A donor in a flat parabolic dot

The confinement has ω_x = 2 and ω_y = 4. In effective atomic units and without spin, H = ½p² + 2x² + 8y² − 1/r. Enclose E, the lowest level with odd parity under x → −x and even parity under y → −y, in the 2D continuum.

Bounds, including intermediate ones, are rounded outwards (lower ones down, upper ones up). Gaps and percentages come from the printed numbers.

Expanded, H = H₀ − 1/r with H₀ = ½p² + 2x² + 8y². Its normal modes have Ω = 2 along x, with one quantum of 2 for the odd parity; Ω = 4 along y. So its spectrum in the sector starts at E₀ = 5.

Dropping the harmonic terms leaves the Coulomb level n = 3/2, so E ≥ −2/9. Giving 0.135p² to the attraction puts its level n = 3/2 at −(2/9)/0.27. Then H₀ − 0.135p² starts at 5·√0.73 ≥ 4.272. Together, E ≥ 3.448. From above, the trial function r e^(−λr) with n, abs(m) = 3/2, 1 has ⟨H⟩ = 0.5λ² − (2/3)λ + 17.5/λ², and λ = 2.6 gives E ≤ 4.236.

To prove E ≥ ε, show that H − ε has no negative eigenvalue. For a share t of the kinetic energy, write H − ε = [t(p² + λ²)/2 − 1/r] + W. The bracket is diagonal in the Sturmians, which are Coulomb functions with the common exponent λ and ⟨1/r⟩ = 1. Its entries are tλn − 1, with n = radial nodes + |m| + ½, so only the first few are negative. If W ≥ 0, then W ≥ WP(PWP)⁻¹PW for any projector P (Aronszajn), and with P on a few Sturmians that leaves a finite matrix. For one function φ, with w = ⟨s, Wφ⟩ on each Sturmian s, the determinant changes sign, so that one negative eigenvalue is lifted, if ⟨φ, Wφ⟩ + Σw²/(tλn − 1) < 0. Sturmians left out of a table have w = 0.

Take t = 0.1664, λ = 3.5 and ε = 3.541. Then H₀ − 0.0832p² starts at 5·√0.8336 ≥ 4.5650. That is at least ε + tλ²/2 = 4.5602, so W ≥ 0. For the single Sturmian φ with n, abs(m) = 3/2, 1,
  Wφ = [4.3764/r − 9.666 + 2x² + 8y²]φ.
The table has each operator's element between s and φ at λ = 1. By scaling, w is their sum with the weights −9.666/3.5 ≈ −2.76171, 2/3.5³ ≈ 0.0466472 and 8/3.5³ ≈ 0.186589, plus 4.3764 for s = φ.
s (n, abs(m)) | overlap | x² | y² | w | tλn − 1 | w²/(tλn − 1)
3/2, 1 | 3/2 | 45/8 | 15/8 | 0.84608 | −0.1264 | −5.6634
5/2, 1 | −√3/2 | −45√3/8 | −15√3/8 | 1.3313 | 0.456 | 3.8868
7/2, 1 | 0 | 45√6/16 | 15√6/16 | 0.74984 | 1.0384 | 0.54147
7/2, 3 | 0 | 21√10/16 | −21√10/16 | −0.58083 | 1.0384 | 0.32489
9/2, 1 | 0 | −9√10/16 | −3√10/16 | −0.19361 | 1.6208 | 0.023127
9/2, 3 | 0 | −3√70/16 | 3√70/16 | 0.21953 | 1.6208 | 0.029734
The last column and ⟨φ, Wφ⟩ = 0.84608 add up to −0.011 < 0. That lifts the bracket's only negative entry, so E ≥ 3.541.

Now P takes all Sturmians with n ≤ N. The upper bound is Rayleigh–Ritz's in the same shells, with its own λ, and both are checked in interval arithmetic.
N | functions | λ | t | lower | upper | gap/binding | seconds, given λ
3/2 | 1 | 3.5 | 0.1665 | 3.544 | 4.24 | 0.49 | 0.01
5/2 | 2 | 4.5 | 0.1136 | 3.555 | 3.88 | 0.23 | 0.02
7/2 | 4 | 3.5 | 0.164 | 3.5671 | 3.654 | 0.061 | 0.01
11/2 | 9 | 4 | 0.135 | 3.56953 | 3.5769 | 0.0052 | 0.02
15/2 | 16 | 5 | 0.09493 | 3.57013 | 3.57073 | 4.2e-4 | 0.02
21/2 | 30 | 6 | 0.06959 | 3.5702588 | 3.5702690 | 7.1e-6 | 0.03
29/2 | 56 | 8 | 0.041 | 3.57026330 | 3.57026369 | 2.7e-7 | 0.02
The binding energy obeys 1.42973631 ≤ E₀ − E ≤ 1.42973670, and relative gaps use its lower end. The earlier lower bounds fall short of the best upper one by 265% (free atom), 8.6% (shared kinetic energy) and 2.0% (one-function projection).

Keeping only the lowest angular momenta, at N = 15/2 and the same λ, with t searched afresh:
max abs(m) | its weight in ψ at N = 29/2 (uncertified) | lower | upper
1 | 0.9708 | 3.565 | 3.78
3 | 0.0283 | 3.5701 | 3.582
5 | 8.2e-4 | 3.57013 | 3.57113

The best Ritz function's moments (uncertified), with the first trial's in brackets, are ⟨1/r⟩ ≈ 1.51 (1.73), ⟨x²⟩ ≈ 0.618 (0.555) and ⟨y²⟩ ≈ 0.116 (0.185).

Varying a factor on the confining frequencies:
factor | E₀ | binding at least | at most
0.3 | 1.5 | 0.8231 | 0.8232
0.7 | 3.5 | 1.2100 | 1.2101
1 | 5 | 1.4297 | 1.4298
1.4 | 7 | 1.6765 | 1.6767

The sector's lowest level of H + gy² is concave in g, and its slope is the mean ⟨y²⟩. So the chords between lower bounds at ±g and E ≤ 3.57026369 enclose that mean.
g | lower at g | lower at −g | mean ≥ | ≤
0.6 | 3.63869771 | 3.49945564 | 0.1140 | 0.1181
0.06 | 3.57720945 | 3.56329346 | 0.11576 | 0.11618
0.006 | 3.57095898 | 3.56956739 | 0.11588 | 0.11605